Is the CCSD density matrix that of any state? Mercaptosilylene (HSiSH) with S–H2 at 2.7 Å, (8e, 8o)

The model geometry is planar Cs, with these bond lengths in Å: Si–S 2.13; Si–H1 1.53; S–H2 1.35. Angles: H1–Si–S 89°, H2–S–Si 98°. Dihedral: H1–Si–S–H2 180°. From there S–H2 is set to 2.7 Å, the pieces moving rigidly. H is the Coulomb Hamiltonian of 8 electrons in the 8 natural orbitals of a ¹A′ CASSCF/cc-pVDZ solution, with 12 inner orbitals (9 a′, 3 a″) kept full. This finite model is defined by its integrals in double precision, and its lower bounds say nothing about the continuum.

Orbitals (Cs labels; main atomic weights):
1 (a′): σ(Si–S); S 3p 52%, Si 3s 24%
2 (a′): σ(Si–H1); H1 1s 43%, Si 3p 33%
3 (a′): on Si; Si 3s 51%, Si 3p 40%
4 (a′): σ(S–H2); H2 1s 48%, S 3p 45%
5 (a′): σ*(S–H2); H2 1s 51%, S 3p 44%
6 (a″): Si 3pπ
7 (a′): σ*(Si–S, Si–H1); Si 3p 61%, H1 1s 24%
8 (a′): σ*(Si–S, Si–H1); Si 3p 41%, H1 1s 17%, S 3p 16%

The determinant Φ with occupations |22220000⟩ lies at −687.4166 hartree. E is H's lowest singlet eigenvalue, in millihartree (mEh) from there, and −E will be called the correlation energy. Which positivity conditions do the CCSD moments break, and does that take the CCSD energy below E?

Energy bounds are rounded outwards (lower ones down, upper ones up), and the Hartree–Fock, MP2, CCSD and CCSD(T) energies towards E. The bounds' gaps, and the percentages that follow, come from the printed numbers.

⟨H⟩ is linear in the one- and two-electron density matrices (the moments), so its minimum under conditions that every state obeys is a lower bound, here certified in interval arithmetic. The minimizing moments are called the optimum. With annihilators a, occupations n = a†a and their total N, ⟨B†B⟩ ≥ 0 for any linear combination B of monomials aa (D), a†a† (Q) or a†a (G). For aaa (T1) or a†aa (T2), the three-electron terms cancel in ⟨B†B + BB†⟩ ≥ 0. The moments are spin-invariant, and obey the sum rules ⟨X(N − 8)⟩ = ⟨XS_z⟩ = 0 for X = 1 or a†a.

Full CI (980 ¹A′ functions) gives a state Ψ with the leading weights |22220000⟩ 0.695, |22202000⟩ 0.246, |22020200⟩ 0.019, |22002200⟩ 0.0067, |20220020⟩ 0.0028, |22020020⟩ 0.0026. Ψ proves E ≤ −148.010 and is numerically exact, so a lower bound's gap to that is its own slack. MP2, CCSD (iterated from the CISD amplitudes) and CCSD(T) are floating-point values for the same H, on the restricted Hartree–Fock solution that Φ relaxes to. Its HOMO–LUMO gap is 0.27 hartree. In mEh from Φ, it lies at −0.435, MP2 at −81.544, CCSD at −145.345 and CCSD(T) at −147.505.

The CCSD moments are symmetrized matrix elements between its left (Λ) and right states. They obey the sum rules and give its energy, but since the two states differ, squares need not be positive. Like the optima, they are uncertified. In this selection, n with no arrow counts both spins, and S is an orbital's spin.
rounded mean of | Ψ | CCSD | DQG+T1+T2 | DQG
n₁ | 1.987 | 1.988 | 1.986 | 1.975
n₂ | 1.972 | 1.975 | 1.971 | 1.962
n₃ | 1.928 | 1.930 | 1.927 | 1.904
n₄ | 1.474 | 1.492 | 1.474 | 1.478
n₅ | 0.529 | 0.511 | 0.530 | 0.539
n₆ | 0.059 | 0.057 | 0.059 | 0.074
n₇ | 0.030 | 0.028 | 0.031 | 0.040
n₈ | 0.020 | 0.018 | 0.021 | 0.028
a†₅↑a†₅↓a₄↓a₄↑ | −0.433 | −0.430 | −0.433 | −0.426
a†₆↑a†₆↓a₃↓a₃↑ | −0.157 | −0.157 | −0.157 | −0.161
a†₇↑a†₇↓a₂↓a₂↑ | −0.062 | −0.062 | −0.063 | −0.076
S₇·S₈ | −0.005 | −0.005 | −0.005 | −0.002

An eigenvalue is the least value of a condition's mean square over B with coefficients of norm 1. For the CCSD moments:
condition | eigenvalue | its operator B
D | −0.00038 | 0.59 a₆↓a₆↑ + 0.44 a₈↓a₅↑ − 0.44 a₈↑a₅↓ + 0.28 a₈↓a₇↑ − 0.28 a₈↑a₇↓ + …
Q | −0.00090 | 0.53 a†₃↑a†₄↓ − 0.53 a†₃↓a†₄↑ − 0.45 a†₃↑a†₃↓ − 0.37 a†₄↑a†₄↓ − 0.25 a†₅↑a†₅↓ + …
G | −0.00058 | 0.36 a†₃↑a₅↑ + 0.36 a†₃↓a₅↓ − 0.29 a†₁↑a₈↑ − 0.29 a†₁↓a₈↓ − 0.27 a†₂↑a₇↑ + …
T1 | −0.00009 | 0.74 a₆↑a₃↓a₃↑ − 0.42 a₆↑a₄↓a₃↑ + 0.42 a₆↑a₄↑a₃↓ − 0.24 a₆↑a₄↓a₄↑ − 0.11 a₆↑a₅↓a₅↑ + …
T2 | −0.0056 | 0.52 a†₄↓a₅↓a₅↑ − 0.43 n₅↑a₄↑ − 0.43 n₅↓a₄↑ + 0.33 n₄↓a₄↑ − 0.17 n₆↑a₃↑ + …

CCSD violates Q, for example on orbitals 3 [on Si], 4 [σ(S–H2)], 5 [σ*(S–H2)] and 7 [σ*(Si–S, Si–H1)]. Take B₁ = a†₅↑a†₇↑ and B₂ = a†₃↑a†₄↑.
rounded mean of | Ψ | CCSD
B₁†B₁ = (1−n₅↑)(1−n₇↑) = 1 − n₅↑ − n₇↑ + n₅↑n₇↑ | 0.724652 | 0.731076
B₂†B₂ = (1−n₃↑)(1−n₄↑) = 1 − n₃↑ − n₄↑ + n₃↑n₄↑ | 0.008846 | 0.000007
B₁†B₂ = a₇↑a₅↑a†₃↑a†₄↑ = a†₃↑a†₄↑a₇↑a₅↑ | 0.003377 | 0.002838
In the last column the cross term's size exceeds the Cauchy–Schwarz limit √(0.731076×0.000007) = 0.002262. For B = B₁ − 189B₂, ⟨B†B⟩ = 0.731076 + 35721×0.000007 − 378×0.002838 = −0.091641, against 315.436112 in Ψ.

CCSD violates G, for example on orbitals 3 [on Si], 4 [σ(S–H2)] and 6 [Si 3pπ]. Take B₁ = a†₆↓a₃↓, B₂ = a†₃↑a₆↑ and B₃ = a†₄↑a₆↑.
rounded mean of | Ψ | CCSD
B₁†B₁ = n₃↓(1−n₆↓) = n₃↓ − n₃↓n₆↓ | 0.96197 | 0.96347
B₂†B₂ = (1−n₃↑)n₆↑ = n₆↑ − n₃↑n₆↑ | 0.02754 | 0.02695
B₃†B₃ = (1−n₄↑)n₆↑ = n₆↑ − n₄↑n₆↑ | 0.00870 | 0.00109
B₁†B₂ = a†₃↓a₆↓a†₃↑a₆↑ = a†₃↑a†₃↓a₆↓a₆↑ | −0.15700 | −0.15673
B₁†B₃ = a†₃↓a₆↓a†₄↑a₆↑ = −a†₃↓a†₄↑a₆↓a₆↑ | −0.02842 | −0.02842
B₂†B₃ = −n₆↑a†₄↑a₃↑ | 0.00472 | 0.00545
For B = B₁ + 9B₂ − 17B₃, the last column gives ⟨B†B⟩ = 0.96347 + 81×0.02695 + 289×0.00109 − 18×0.15673 + 34×0.02842 − 306×0.00545 = −0.06113, against 2.40297 in Ψ.

The lower bounds L are:
conditions | L | gap over −E | seconds
DQ | −641.974 | 334% | 0.2
DQG | −161.076 | 8.8% | 0.3
DQG+T1 | −153.596 | 3.8% | 0.7
DQG+T1+T2 | −148.403 | 0.27% | 7.4
Each comes with an identity ⟨H⟩ − L = a sum of squares, which holds for any moments that obey the sum rules. Split by condition, the certificates found give, in mEh:
certificate | moments | D | Q | G | T1 | T2 | rounding | ⟨H⟩ − L
DQ | Ψ | 234.722 | 259.241 | – | – | – | 0.001 | 493.964
DQ | CCSD | 236.254 | 260.374 | – | – | – | 0.001 | 496.629
DQG | Ψ | 1.824 | 2.272 | 8.970 | – | – | 0.000 | 13.066
DQG | CCSD | 2.211 | 2.590 | 10.930 | – | – | 0.000 | 15.731
DQG+T1 | Ψ | 0.122 | 0.619 | 2.082 | 2.763 | – | 0.000 | 5.586
DQG+T1 | CCSD | 0.339 | 0.778 | 3.635 | 3.499 | – | 0.000 | 8.251
DQG+T1+T2 | Ψ | 0.006 | 0.039 | 0.035 | 0.007 | 0.305 | 0.001 | 0.393
DQG+T1+T2 | CCSD | 0.055 | 0.184 | 0.275 | 0.108 | 2.435 | 0.001 | 3.058

CCSD is at least 2.665 mEh above E (about 1.8% of −E), although no state has its moments. CCSD(T) is at least 0.505 mEh above E (about 0.34% of −E). MP2 is at least 66.466 mEh above E (about 45% of −E).